Bounds on the magnetization curve of the spin-1/2 Heisenberg antiferromagnet on a six-coordinated hexagonal net, J = (1, 1, 1)

Spins 1/2 sit on an infinite six-coordinated hexagonal net. Its 3D cell has six sites (A1 to A6), and A4(0,0,1) is A4 shifted by (0,0,1) cells. Each cell's 18 bonds form three symmetry classes:
class 1, J₁ = 1: A1–A4(0,0,1), A1–A6, A2–A4, A2–A5(0,0,1), A3–A5, A3–A6(0,0,1) (making chains)
class 2, J₂ = 1: A1–A2(0,1,0), A1–A3(1,1,0), A2–A3(1,0,0), A4–A5(1,1,0), A4–A6(1,0,0), A5–A6(0,−1,0) (making triangles)
class 3, J₃ = 1: A1–A2, A1–A3, A2–A3, A4–A5, A4–A6, A5–A6 (making triangles)
H = Σ J Sᵢ·Sⱼ − h Σ Sᶻᵢ counts each bond once, with ħ = 1. Bound the ground-state energy per site e at every h ≥ 0, and the field h* at which all spins become polarized.

Decimal bounds and ranges are rounded outwards (lower ends down, upper ends up). Gaps come from the rounded bounds.

Let c₁, c₂, c₃ be the mean of ⟨S·S⟩ over each class, and m that of ⟨Sᶻ⟩. Then e = c₁ + c₂ + c₃ − hm. A piece with total spin T has Tᶻ ≤ T, so any rising line under its levels, plotted against T, is an operator inequality in Tᶻ. Averaged over the piece's symmetry copies, it holds for these means in any state. S₁, S₂, … are a piece's spins as listed, and a sum of spins shares its letter with its quantum number.

The bond A1–A4(0,0,1) has levels −3/4, 1/4 at T = 0, 1, so c₁ ≥ max[−3/4, 2m − 3/4].
The bond A1–A2(0,1,0) likewise gives c₂ ≥ max[−3/4, 2m − 3/4].
The bond A1–A2 likewise gives c₃ ≥ max[−3/4, 2m − 3/4].
(a) On the bow tie {A1, A2, A3, A2(0,1,0), A3(1,1,0)}, K = S₂+S₃, L = S₄+S₅, M = K+L and T = S₁+M give S₁·M + S₄·S₅ + S₂·S₃ = (1/2)T(T+1) − (1/2)M(M+1) + (1/2)L(L+1) + (1/2)K(K+1) − 15/8. Its lowest level for each T is −3/2, −1, 3/2 at T = 1/2, 3/2, 5/2, and Tᶻ averages to 5m. So
  3c₂ + 3c₃ ≥ max[−3/2, (5/2)m − 7/4, (25/2)m − 19/4].
(b) On the triangle {A1, A2(0,1,0), A3(1,1,0)}, T = S₁+S₂+S₃ gives S₁·S₂ + S₁·S₃ + S₂·S₃ = (1/2)T(T+1) − 9/8. Its lowest level for each T is −3/4, 3/4 at T = 1/2, 3/2, and Tᶻ averages to 3m. So
  3c₂ ≥ max[−3/4, (9/2)m − 3/2].
(c) On the 5-site piece {A1, A6, A4(0,0,1), A2, A3}, K = S₄+S₅, L = S₂+S₃+K and T = S₁+L give 2S₁·L + S₄·S₅ = T(T+1) − L(L+1) + (1/2)K(K+1) − 3/2. Its lowest level for each T is −11/4, −11/4, 9/4 at T = 1/2, 3/2, 5/2, and Tᶻ averages to 5m. So
  4c₁ + 5c₃ ≥ max[−11/4, 25m − 41/4].
(d) The triangle {A1, A2, A3} has the levels of (b), and Tᶻ averages to 3m. So
  3c₃ ≥ max[−3/4, (9/2)m − 3/2].

Minimizing e under these, with c₁ ≤ 1/4, c₂ ≤ 1/4, c₃ ≤ 1/4 and |m| ≤ 1/2, gives a broken line:
h | optimal c₁, c₂, c₃ | optimal m | e ≥
0 to 2/5 | −3/4, −1/4, 1/20 | 0 | −19/20
2/5 to 17/6 | −127/292, −1/4, −59/292 | 23/146 | −259/292 − (23/146)h
17/6 to 5 | −19/52, −11/52, −11/52 | 5/26 | −41/52 − (5/26)h
above 5 | 1/4, 1/4, 1/4 | 1/2 | 3/4 − (1/2)h
As e is concave in h, and its slope is at least −1/2, only the corners need proof, each by a positive combination of the inequalities:
  h = 0: e = (1/5)c₁ + c₂ + (1/5)(4c₁ + 5c₃) ≥ −3/20 − 1/4 − 11/20 = −19/20
  h = 2/5: e = (1/5)(c₁ − 2m) + c₂ + (1/5)(4c₁ + 5c₃) ≥ −3/20 − 1/4 − 11/20 = −19/20
  h = 17/6: e = (c₁ − 2m) + (1/6)(6c₂ + 6c₃ − 5m) ≥ −3/4 − 7/12 = −4/3
  h = 5: e = (c₁ − 2m) + (1/2)(2c₂ − 3m) + (1/2)(2c₃ − 3m) ≥ −3/4 − 1/2 − 1/2 = −7/4

Trial states give upper bounds. In the cone state the spins have azimuth 0° at A1, 120° at A2, 240° at A3, 300° at A4, 60° at A5, 180° at A6, advancing by 0°, 0° and 240° per cell along the axes, and one polar angle θ. So e ≤ −(1/2) sin²θ + (3/4) cos²θ − (1/2)h cos θ, which is least at cos θ = (1/5)h, up to 1.
State 1 has all spins up: c₁ = 1/4, c₂ = 1/4, c₃ = 1/4 and m = 1/2, so e ≤ 3/4 − (1/2)h.

The pieces are added one at a time below. Gaps are relative to 0.500, the size of the trial energy at h = 0. The last column is what the inequalities allow once e is at most the trial energy, before that is rounded.
h | e ≥ from bonds | with (a) | with (b) | with (c) | with (d) | e ≤ | gap | m over its saturated value
0 | −2.250 | −1.250 | −1.250 | −0.950 | −0.950 | −0.500 (cone) | 90% | ≤ 0.50
1 | −2.250 | −1.250 | −1.250 | −1.045 | −1.045 | −0.550 (cone) | 99% | ≤ 0.60
2 | −2.250 | −1.250 | −1.250 | −1.203 | −1.203 | −0.700 (cone) | 101% | ≤ 0.70
3 | −2.250 | −1.382 | −1.375 | −1.375 | −1.366 | −0.950 (cone) | 83% | ≤ 0.80
4 | −2.250 | −1.672 | −1.625 | −1.625 | −1.558 | −1.300 (cone) | 52% | 0.19 to 0.90

Above h = 5 the lower bound equals the polarized state's energy, so h* ≤ 5. The cone is lower than that state up to h = 5. So h* = 5 exactly.